Moment hierarchy for the spin-1 Heisenberg model on the frustrated bilayer kagome lattice, J = (1, 1, 1)

Spins 1 sit on the infinite frustrated bilayer kagome lattice. Its 2D cell has six sites (A1 to A6), and A3(−1,1) is A3 shifted by (−1,1) cells. Each cell's 27 bonds form three symmetry classes:
class 1, J₁ = 1: A1–A3, A1–A3(−1,1), A1–A5, A1–A5(0,1), A2–A4, A2–A4(1,−1), A2–A6, A2–A6(1,0), A3–A5, A3–A5(1,0), A4–A6, A4–A6(0,1) (in a layer, making separate nets)
class 2, J₂ = 1: A1–A4, A2–A3, A5–A6 (rungs, making dimers)
class 3, J₃ = 1: A1–A2, A1–A2(−1,1), A1–A6, A1–A6(0,1), A2–A5, A2–A5(1,0), A3–A4, A3–A4(1,−1), A3–A6, A3–A6(1,0), A4–A5, A4–A5(0,1) (diagonals between the layers, making a connected net)
H = Σ J Sᵢ·Sⱼ counts each bond once, with ħ = 1. Bound the ground-state energy per site, e.

Bounds and proved ranges are rounded outwards (lower ends down, upper ends up), and a tiny safety margin can shift even round values. Gaps and percentages come from the printed numbers.

Let c₁, c₂, c₃ be the means of ⟨S·S⟩ over each class. Then e = 2c₁ + 0.5 c₂ + 2c₃. Adding angular momenta shows −c₂ ≥ −1 on a bond and 6c₁ + 3c₂ + 6c₃ ≥ −6 on a 6-site simplex (A1, A2, A3, A4, A5, A6). Multiplying by 0.5 and 1/3 and summing gives e ≥ −2.5000.

Any state bounds e from above. These repeat a unit along the given cell vectors, perhaps with commuting or disjoint gates on top, so that interval arithmetic can evaluate them on the infinite lattice.
optimized unit | repeated by | e ≤
six unentangled spins | (1,0) (0,1) | −1.5 + 10⁻⁶
six spins with 27 commuting gates exp(−iθSᶻSᶻ), one a bond, in local axes | (1,0) (0,1) | −1.7596
one 10-site and one 8-site cluster | (1,0) (1,−3) | −1.6760
one 10-site and one 8-site cluster joined by five 3-site gates | (1,0) (1,−3) | −1.7765

The matrix ⟨P†Q⟩ over any list of operators is positive semidefinite in every state. A ground state averaged over symmetries keeps its energy, so entries can be equated under translations and 24 point operations, and many vanish or coincide by spin symmetries and time reversal. Optimizing over the remaining entries, or moments, is a semidefinite program, whose dual certificate is verified in interval arithmetic. The list is centred on A1, with 1 included, and reach is the sum of an operator's sites' distances from the centre, in bonds. For example, with A1, A3, A4 as sites 0 to 2, the matrix's real part, summed over components, includes
P \ Q | S₀ | S₁ | S₂ | iS₀×S₁ | iS₀×S₂
S₀ | 2 | c₁ | c₂ | −c₁ | −c₂
S₁ | c₁ | 2 | c₃ | c₁ | 0
S₂ | c₂ | c₃ | 2 | 0 | c₂
iS₀×S₁ | −c₁ | c₁ | 0 | 4 − c₁ − ⟨(S₀·S₁)²⟩ | 2c₃ − Re⟨(S₀·S₁)(S₀·S₂)⟩
iS₀×S₂ | −c₂ | 0 | c₂ | 2c₃ − Re⟨(S₀·S₁)(S₀·S₂)⟩ | 4 − c₂ − ⟨(S₀·S₂)²⟩

rung | operators added (how many) | moments | e ≥ | relative gap to −1.7765 | uncertified c₁, c₂, c₃ | seconds
1 | Sᵢ to reach 1 (10) | 7 | −3.0001 | 69% | −1.00, 2.00, −1.00 | <0.1
2 | Sᵢ to reach 2 (26) | 21 | −3.0001 | 69% | −1.00, 2.00, −1.00 | <0.1
3 | Sᵢ·Sⱼ on bonds to reach 4 (85) | 215 | −3.0001 | 69% | −1.00, 2.00, −1.00 | <0.1
4 | Sᵢ×Sⱼ on bonds to reach 3 (61) | 427 | −2.1232 | 20% | −0.66, 1.00, −0.66 | 0.2
5 | rank-2 SᵢSⱼ on bonds to reach 3 (61) | 427 | −2.1232 | 20% | −0.66, 1.00, −0.66 | 0.3
6 | products of spins two steps apart to reach 2 (96) | 961 | −2.1047 | 18% | −0.65, 1.00, −0.65 | 1
7 | three-spin products to reach 2 (144) | 1341 | −2.0500 | 15% | −0.64, 1.00, −0.64 | 4
8 | Sᵢ to reach 4 (90); Sᵢ·Sⱼ on bonds to reach 6 (203); rank-2 SᵢSⱼ on bonds to reach 4 (85); products of spins two steps apart to reach 5 (744) | 6875 | −2.0350 | 15% | −0.63, 1.00, −0.63 | 200
Rank 2 is the symmetric traceless part of the tensor product, and pairs two steps apart get all three products. Three-spin products live on connected triples, as Sᵢ(Sⱼ·Sₖ) and Sᵢ·(Sⱼ×Sₖ). The levels of a bond require −c₂ ≥ −1, but rungs 1, 2 and 3 have −2.00, −2.00 and −2.00. Rung 4 has −1.00. Here and below, a list inherits the bound of any list that it contains, where that is higher than its own solve gave.

Starting from rung 7's −2.0500, each group of operators is either dropped or extended by one shell, and the extensions' gains were used to choose rung 8:
operators | e ≥ if dropped | next reach (how many) | moments | e ≥ if extended
Sᵢ | −2.0792 | 3 (54) | 1671 | −2.0499
Sᵢ·Sⱼ on bonds | −2.0594 | 5 (149) | 1667 | −2.0493
Sᵢ×Sⱼ on bonds | −2.1038 | 4 (85) | 1605 | −2.0500
rank-2 SᵢSⱼ on bonds | −2.0500 | 4 (85) | 1605 | −2.0500
products of spins two steps apart | −2.0681 | 3 (240) | 1977 | −2.0456
three-spin products | −2.1047 | not run | – | –
Dropping three-spin products costs most, 0.0547 or 20% of that rung's gap. Of the extensions that were run, that of products of spins two steps apart gains most, 0.0044 or 1.6% of that rung's gap.

Rung 8 raises the −2.5000 worked out above to −2.0350, with a separate certificate that isn't printed. So −2.0350 ≤ e ≤ −1.7765, which is 0.2765 to 0.5350 below the unentangled state's −1.5. Minimizing and maximizing a mean under rung 7 and e ≤ −1.7765 bounds it too.
symmetry-averaged mean | rung 8, uncertified | best trial state | proved range
c₁ | −0.634 | −0.550 | −0.764 to −0.098
c₂ | 1.000 | 0.945 | ≥ 0.189
c₃ | −0.634 | −0.574 | −0.886 to −0.219
S·S on A1–A3(−1,0) (2 steps) | 0.259 | not run | ≥ −0.660
S·S on A1–A1(0,1) (2 steps) | 0.256 | not run | ≥ −0.705
S·S on A1–A1(1,0) (3 steps) | −0.148 | not run | ≥ −1.595
S·S on A1–A4(1,0) (3 steps) | −0.148 | not run | not run
S·S on A1–A1(1,1) (4 steps) | 0.097 | not run | not run

At other values of J₂, rung 7 and a state with commuting gates, its repeating unit and angles chosen afresh for each row, give these bounds, beside the rung's uncertified means:
J₂ | e ≥ | e ≤ | relative gap | c₁ | c₂ | c₃ | S·S on A1–A3(−1,0)
0.25 | −2.4250 | −2.1344 | 14% | −0.64 | 1.00 | −0.64 | 0.26
0.5 | −2.3000 | −2.0095 | 14% | −0.64 | 1.00 | −0.64 | 0.26
0.75 | −2.1750 | −1.8845 | 15% | −0.64 | 1.00 | −0.64 | 0.26
1.25 | −1.9251 | −1.6347 | 18% | −0.64 | 1.00 | −0.64 | 0.26
1.5 | −1.8010 | −1.5098 | 19% | −0.63 | 0.98 | −0.63 | 0.26
2 | −2.0001 | −1.6200 | 23% | 0.00 | −2.00 | 0.00 | 0.00